Bound states of a waveguide link with two leads

· · · A · · ·
← B · C · D ·
· E · F G H I
J K L M N O P
Q · · R S · ·
· · · ↓ · · ·

The lettered columns are 3, 1, 2, 2, 3, 3 and 3 wide, and the rows, from the top, 3, 3, 2, 3 and 1 high. Each arrow continues its row or column to infinity. With hard walls, bound the eigenvalues λₙ of −∇² below the continuum.

Bounds are rounded outwards (lower ones down, upper ones up). Gaps and binding energies come from the printed numbers.

The leads are 2 and 3 wide, so the continuum's edge is π²/9 = 1.096623. Hersch's method gives each shared border its own number p, and adds p∫ψ² over that border to the energy on one side and −p∫ψ² on the other, which changes nothing in total. Each piece then separates into intervals with these Robin coefficients at their ends (∞ at walls), and λ₁ is at least the lowest piece's level. The table gives each interval's two coefficients and its ground state, with rounded constants and coordinates measured within the piece, and adds up the exact levels, each rounded down.

piece | x ends: ground state | y ends: ground state | level ≥
A | (∞, ∞): sin(πx/2) | (−1.45, ∞): sinh(1.45(3−y)) | 2.467 − 2.102 = 0.365
B | (0.86, ∞): sin(1.98(1−x)) | (−1.88, ∞): sinh(1.88(3−y)) | 3.922 − 3.535 = 0.387
C | (∞, ∞): sin(πx/2) | (−1.45, 1.45): exp(−1.45y) | 2.467 − 2.103 = 0.364
D | (∞, ∞): sin(πx/3) | (−0.86, ∞): sinh(0.850(3−y)) | 1.096 − 0.722 = 0.374
E | (∞, ∞): sin(πx) | (−3.08, 1.88): cosh(3.08(2−y) + 0.71) | 9.869 − 9.487 = 0.382
F | (∞, −0.17): sin(0.659x) | (−0.43, 1.45): sinh(0.261(2−y) + 0.18) | 0.434 − 0.069 = 0.365
G | (0.17, −0.15): sinh(0.136x + 1.1) | (−0.22, ∞): sin(0.613(2−y)) | −0.019 + 0.375 = 0.356
H | (0.15, 0.49): cos(0.409x − 0.35) | (−0.1, 0.86): sin(0.438(2−y) + 0.47) | 0.167 + 0.191 = 0.358
I | (−0.49, ∞): sinh(0.415(3−x)) | (−0.08, ∞): sin(0.731(2−y)) | −0.173 + 0.534 = 0.361
J | (∞, −0.63): sinh(0.596x) | (1.23, ∞): sin(0.846(3−y)) | −0.355 + 0.716 = 0.361
K | (0.63, −0.7): cosh(0.723x + 1.3) | (∞, 3.08): sin(0.948y) | −0.523 + 0.898 = 0.375
L | (0.7, −0.85): cosh(0.856x + 1.2) | (∞, ∞): sin(πy/3) | −0.732 + 1.096 = 0.364
M | (0.85, −0.24): sin(0.267x + 0.30) | (0.71, 0.43): cos(0.534y − 0.93) | 0.071 + 0.285 = 0.356
N | (0.24, 0.12): cos(0.328x − 0.63) | (0.97, 0.22): sin(0.502y + 0.48) | 0.107 + 0.252 = 0.359
O | (−0.12, 0.3): sin(0.142(3−x) + 0.44) | (∞, 0.1): sin(0.580y) | 0.020 + 0.336 = 0.356
P | (−0.3, ∞): sin(0.181(3−x)) | (∞, 0.08): sin(0.570y) | 0.032 + 0.324 = 0.356
Q | (∞, ∞): sin(πx/3) | (∞, −1.23): sinh(0.850y) | 1.096 − 0.723 = 0.373
R | (∞, −0.02): sin(0.772x) | (1.45, −0.71): sinh(0.483y + 0.35) | 0.596 − 0.233 = 0.363
S | (0.02, ∞): sin(0.536(3−x)) | (∞, −0.97): sin(0.299y) | 0.287 + 0.089 = 0.376

The lead at B, with p = −0.86, has π²/9 − 0.86² ≥ 0.357 and the lead at R, with p = −1.45, has π²/4 − 1.45² ≥ 0.364. So λ₁ ≥ 0.356.

Cutting off a lead 1.5 widths down with a Robin wall of coefficient κ leaves a tail that costs at least its threshold minus κ². So λₙ is at least the smaller of that and the cut region's n-th level, which finite elements bound by Lehmann–Goerisch. The same functions, with tails that decay at the rate κ, give upper bounds. Binding is the edge minus the upper bound.

n | widest lead's κ | lower | upper | binding/edge | gap/binding
1 | 0.8431 | 0.385534 | 0.385539 | 64.8% | 0.00070%
2 | 0.7115 | 0.590254 | 0.590260 | 46.2% | 0.0012%
3 | 0.3806 | 0.951670 | 0.951689 | 13.2% | 0.013%

Neumann cuts at the arrows' tails (Robin ones in narrower leads) leave level 4 at or above 1.118, so exactly three levels lie below the edge. The maps give the trial probabilities in percent (uncertified), with the sign of ψ, or ± where both signs matter.

n = 1, with under 1% in the leads:
 ·  ·  · <1  ·  ·  ·
 · <1  · <1  ·  1  ·
 · <1  ·  2 11 14  2
<1 <1  1  8 33 23  4
<1  ·  · <1  1  ·  ·

n = 2, with under 1% in the leads:
  ·   ·   ·  <1   ·   ·   ·
  ·  <1   ·  <1   ·  −1   ·
  ·  <1   ·  +3  +4 −14  −7
 <1  <1  +2 +18 +19 −17 −13
 <1   ·   ·  +1  +1   ·   ·

n = 3, with under 1% in the leads:
  ·   ·   ·  <1   ·   ·   ·
  ·  <1   ·  <1   ·  <1   ·
  ·  <1   ·  +1  −7  ±6  +9
 +3  +2  +9 +19 ±12 ±10 +21
 <1   ·   ·  +1  <1   ·   ·